Temple and Schur bounds for Fe₃ as a triangle

All 3 sites are Fe³⁺ (s = 5/2). H = Σ J Sᵢ·Sⱼ over 3 bonds (model values, cm⁻¹):
J = 12 on 2–3
J = 9 on 1–3
J = 8 on 1–2
Bound E(S), the lowest energy of total spin S, and find the ground state's spin.

Bounds are rounded outwards (lower ones down, upper ones up), and the terms of Schur's sum are rounded up. Errors and differences come from the printed numbers.

With S(…) summing spins, H is H₀ = 12 S₂·S₃ + 8 S₁·S(2,3) plus V = S₁·S₃. If S(2,3) has spin a, H₀ has Kambe's levels ε = 2 a(a+1) + 4 S(S+1) − 140. Also S₁·S₃ ≥ −(5/2)×(5/2 + 1) = −8.75.

By Weyl, a sector's nth level is at least its nth ε − 8.75; ρ is this bound for n = 2. Its first Kambe state has ⟨H⟩ = η ≥ E, where each bond of V adds J × projection factors × the dot product of the groups it joins. V's squared elements w to other states follow from 6j symbols, and only nonzero ones are listed. Temple gives E ≥ η − Σw/(ρ − η) if η < ρ. The Schur complement gives E ≥ L if L < ρ and Σ w/(ε − 8.75 − L) ≤ η − L.

S = 3/2, 4 multiplets: a = 1 at ε = −121, 2 at −113, 3 at −101, 4 at −85.
  η = −121 + 1×(1/2)×(−7/2) = −122.75, and ρ = −121.75.
  To a = 2 at −113: w = 42/5 = 8.4
  Temple: E ≥ −122.75 − 8.4/1 ≥ −131.15, worse than Weyl's −129.75.
  Schur: L = −125.2 works, as 8.4/3.45 ≤ 2.4348 ≤ 2.45.

S = 1/2, 2 multiplets: a = 2 at ε = −125, 3 at −113.
  η = −125 + 1×(1/2)×(−7) = −128.5, and ρ = −121.75.
  To a = 3 at −113: w = 27/16 = 1.6875
  Temple: E ≥ −128.5 − 1.6875/6.75 ≥ −128.75.
  Schur: L = −128.75 works, as 1.6875/7 ≤ 0.242 ≤ 0.25.

Diagonalization certifies −123.83384 ≤ E(3/2) ≤ −123.83383. Errors from that upper end, relative to η − E ≈ −122.75 + 123.83383 = 1.08383, with Schur and Ritz keeping the lowest Kambe states exactly:
  Weyl: ≥ −129.75 (546%)
  Temple: ≥ −131.15 (675%)
  1 state: ≥ −125.2 (126%), ≤ −122.75 (100%)
  2 states: ≥ −123.847 (1.2%), ≤ −123.794 (3.7%)
  3 states: ≥ −123.83385 (<0.01%), ≤ −123.83365 (0.017%)
With the true second level, about −115.2534, in place of ρ, Temple's formula would give −122.75 − 8.4/7.4966 ≈ −123.871, an error of 3.4%.

For other spins Weyl gives E(5/2) ≥ −113.75 from a = 0, E(7/2) ≥ −81.75 from a = 1, E(9/2) ≥ −37.75 from a = 2, and no less for the rest. So S = 1/2 is lowest, by between −123.83384 + 128.5 = 4.66616 and −123.83383 + 128.75 = 4.91617 cm⁻¹.